Lower bounds from spin-reflection positivity for a C₉H₉ radical with one hexagon in the Pariser–Parr–Pople model

The molecule is C₉H₉, with the SMILES [CH2]c1ccccc1C=C. Its nine carbons, numbered in that order, have one π orbital each, and the nine bonds are 1–2–…–9 and 2–7. The Hamiltonian is H = −t Σ hᵢⱼ + U Σ nᵢ↑nᵢ↓ + Σ Vᵢⱼ(nᵢ − 1)(nⱼ − 1), where hᵢⱼ = Σσ (c†ᵢσ cⱼσ + h.c.) hops along a bond. Here t = 2.4 eV and U = 11.26 eV. The geometry is idealized as flat, with bonds of 1.4 Å, regular rings, radial bonds from the rings and 120° angles in the chains; 2–7–8–9 is trans. The last sum has each pair of atoms once. At r Å apart, Vᵢⱼ is Ohno's form U/√(1 + (Ur/14.4)²) rounded to 0.01 eV, which at the shortest distances gives 7.59 eV at 1.40 Å, 5.25 eV at 2.425 Å and 4.68 eV at 2.80 Å.

E(M) is the lowest energy of this finite lattice model with nine π electrons and Sᶻ = M, that is, with total spin at least M. We certify these energies and the spin gap.

Bounds are rounded outwards (lower ones down, upper ones up), unless marked ≈. Differences and percentages come from the printed numbers, and errors marked < are rounded up.

Atoms 1, 3, 5, 7 and 9 form one sublattice, against four in the other, and we start from half the difference, M = 1/2. Exchange particles and holes for the down spins, with a sign on one sublattice. A state becomes a 126×126 matrix W, indexed by the occupations a of five up electrons and b of five down holes. H acts as L(W) = TW + WT + D∘W, where T is the spinless hopping, ∘ multiplies entries, and D(a, b) = ½Σᵢⱼ Vᵢⱼ(aᵢ − bᵢ)(aⱼ − bⱼ) with Vᵢᵢ = 11.26 eV. Moving one electron from atom 1 to 2 costs D = 11.26 − 7.59 = 3.67 eV. The matrix V has no eigenvalue below 1.69 eV, so the cross term −a·Vb is minus a Gram matrix.

Replacing a Hermitian W by |W| can't raise that term and changes no other, so some lowest state has W₀ ⪰ 0 (Lieb). If W ≻ 0 and L(W) ⪰ eW, then E(1/2) tr(W₀W) = tr(W₀L(W)) ≥ e tr(W₀W). This matrix form of Barta's bound needs only 126×126 factorizations for 15,876 amplitudes. The Hückel levels are ±5.332, ±3.394, ±2.976, ±1.743 and 0 eV. W = 1 has L(W) = 2T, so the lowest five give e ≈ 2×(−13.445) = −26.890 eV. The best determinant found gives −18.19474 eV and a converged Lanczos vector −19.32366 eV. Errors below are measured from the latter, as shares of the correlation energy between the two, 1.12892 eV.

The matrix exp(−βT) is a projected spin-density-wave state, and multiplying its entries by exp(−gD), a Jastrow factor, keeps it positive (β and g are in 1/eV). With tr W² = 1 and δ = 10⁻⁷ added to the diagonal, the largest e and the Rayleigh quotient bracket E(1/2) (a dash is below −100):

β | g = 0 | g = 0.02 | g = 0.05 | g = 0.07 | g = 0.1
0.3 | [−26.5, −17.4] | [−21.3, −17.2] | [−20.8, −16.7] | [−21.0, −16.2] | [−21.4, −15.5]
0.5 | [–, −18.39] | [−61, −18.61] | [−22.1, −18.67] | [−20.04, −18.56] | [−20.5, −18.2]
0.7 | [–, −18.2] | [–, −18.69] | [−34, −19.01] | [−21.8, −19.07] | [−20.7, −18.94]
1.5 | [–, −17.8] | [–, −18.41] | [−60, −18.93] | [−46, −19.12] | [−36, −19.18]
3 | [–, −17.7] | [–, −18.3] | [–, −18.87] | [–, −19.07] | [–, −19.15]
10 | [–, −17.7] | [–, −18.3] | [–, −18.86] | [–, −19.06] | [–, −19.15]

The best lower bound here, at β = 0.5 and g = 0.07, errs by 63%, and the best upper bound, at β = 1.5 and g = 0.1, by 13%. The latter state's own lower bound is worse than that of W = 1. Lanczos vectors grown from W = 1 needn't be positive, so δ is tuned for their lower bounds.

steps | least eigenvalue of W | δ | E(1/2) ≥ | error | E(1/2) ≤ | error
4 | −0.04 | 0.1 | −21.78 | 218% | −16.287 | 269%
8 | −0.009 | 0.1 | −20.38 | 94% | −19.106 | 19%
12 | −0.002 | 0.03 | −20.39 | 94% | −19.308 | 1.4%
16 | −5×10⁻⁴ | 0.01 | −19.98 | 58% | −19.3223 | 0.12%
24 | −2×10⁻⁵ | 3×10⁻⁴ | −19.384 | 5.3% | −19.32366 | <0.0009%
32 | 10⁻⁵ | 10⁻⁵ | −19.3254 | 0.15% | −19.32366 | <0.0009%

After 75 Lanczos steps, W's eigenvalues begin 0.946, 0.182, 0.132, 0.122 and 0.113. With δ = 10⁻⁷ it proves −19.32368 ≤ E(1/2) ≤ −19.32366 eV, in 0.1 s. Other sectors go the same way.

M | size of W | free electrons | E(M) ≥ | E(M) ≤ | E(M) − E(M − 1)
1/2 | 126 | −26.890 | −19.3237 | −19.3236 | –
3/2 | 84 | −23.404 | −16.5364 | −16.5363 | [2.7872, 2.7874]
5/2 | 36 | −17.452 | −12.1850 | −12.1849 | [4.3513, 4.3515]
7/2 | 9 | −10.664 | −7.2291 | −7.2290 | [4.9558, 4.9560]
9/2 | 1 | 0.000 | 0.0000 | 0.0000 | [7.2290, 7.2291]

So the ground state is a doublet, and the lowest state of higher spin is 2.7872 to 2.7874 eV above it, against 3.486 eV for free electrons.